Ising complete graph of six spins with a mode that reaches two spins

With Pauli matrices X, Y, Z, and no cut-off on the quanta, whose energy is the unit,
H = h + a†a + gV(a + a†), g = 0.8,
h = X₁ + X₂ + X₃ + X₄ + X₅ + X₆ + 0.5(Z₁Z₂ + Z₁Z₃ + Z₁Z₄ + Z₁Z₅ + Z₁Z₆ + Z₂Z₃ + Z₂Z₄ + Z₂Z₅ + Z₂Z₆ + Z₃Z₄ + Z₃Z₅ + Z₃Z₆ + Z₄Z₅ + Z₄Z₆ + Z₅Z₆),
V = Z₂ + Z₆.
Enclose the lowest energy E.

Bounds are rounded outwards (lower ones down, upper ones up). Gaps come from the printed numbers.

h has the lowest level −6.484. With |A|² = A†A, dropping |a + gV|² leaves h − 0.64V² ≥ −8.056, where
V² = 2 + 2Z₂Z₆.
The bound ignores the commutators
C = [h, V] = −2i(Y₂ + Y₆),
D = [V, C] = −4(X₂ + X₆),
C†C = 8 + 8Y₂Y₆.

Eigenstates have ⟨[H, Va]⟩ = ⟨(C − V)a − gV²⟩ = 0. Adding cg times this and its adjoint turns the square into |a + g(1 − c)V − gcC|², and leaves h − g²[(1 + c²)V² − c(1 − c)D + c²C†C]. Its lowest level, a lower bound on E for any c, is at least −7.752 at c = 0.1, −7.678 at 0.15, −7.656 at 0.2, −7.755 at 0.25 and −8.062 at 0.3 (near the best of eleven values tried, 20 ms in all). For c = 0.2 the operator is
h − 0.6656V² + 0.1024D − 0.0256C†C = −1.536 + X₁ + X₃ + X₄ + X₅ + 0.5904(X₂ + X₆) + 0.5(Z₁Z₂ + Z₁Z₃ + Z₁Z₄ + Z₁Z₅ + Z₁Z₆ + Z₂Z₃ + Z₂Z₄ + Z₂Z₅ + Z₃Z₄ + Z₃Z₅ + Z₃Z₆ + Z₄Z₅ + Z₄Z₆ + Z₅Z₆) − 0.2048Y₂Y₆ − 0.8312Z₂Z₆.

The adiabatic bound works with the coordinate q = (a + a†)/2 instead. The zero-point energy of an oscillator of frequency κ gives a†a ≥ (1 − κ²)q² − (1 − κ)/2, and what is left can be minimized at each q. The lowest level of h + 1.6qV is concave in q, so it lies above its chords, and its slope is at most 3.2 in size. At q = 0, ±0.25, …, ±2 it is at least −6.485, −6.63, −7.024, −7.58, −8.228, −8.927, −9.656, −10.404, −11.164. With κ = 0.1 the worst piece is −5.282 − 2.916q + 0.99q² − 0.45, at q ≈ 1.473, so E ≥ −7.880. A finer and wider grid gives −7.879 at κ = 0.1, and a coherent state at q = 1.5 gives E ≤ −7.405.

Ritz gives −6.867 with 1 quantum, −7.091 with 2, −7.357 with 4 and −7.4677 with 8. From below, E ≥ x if every 64×64 pivot Fₙ = h + n − x − (n + 1)g²VFₙ₊₁⁻¹V is positive, where a completed square shows Fₙ ≥ n/2 for large n. With that and Ritz at 25 quanta, E is in [−7.4700862, −7.4700861] (0.1 s). Relative to the shift from h's level (≈ 0.986) the gaps are 59% (square), 19% (commutator) and 41% (adiabatic).

uncertified means | h | V² | D | C†C
lowest level at c = 0 | −6.12 | 3.03 | 6.47 | 5.22
at c = 0.2 | −5.82 | 3.38 | 5.26 | 4.70
Ritz state, with ⟨a†a⟩ ≈ 1.9 | −5.39 | 3.51 | 3.64 | 8.13

As g varies, with the lower bounds on the left:
g | square | commutator (c) | adiabatic (κ) | E | coherent state
0.2 | −6.558 | −6.527 (0.2) | −6.525 (0.92) | [−6.510, −6.509] | −6.484
0.4 | −6.800 | −6.672 (0.2) | −6.661 (0.65) | [−6.598, −6.597] | −6.484
0.6 | −7.271 | −6.991 (0.2) | −7.018 (0.25) | [−6.822, −6.821] | −6.591
0.8 | −8.056 | −7.656 (0.2) | −7.879 (0.1) | [−7.471, −7.470] | −7.405
1.2 | −10.782 | −10.494 (0.1) | −10.886 (0.05) | [−10.405, −10.404] | −10.395
1.6 | −15.030 | −14.838 (0.05) | −15.304 (0) | [−14.806, −14.805] | −14.799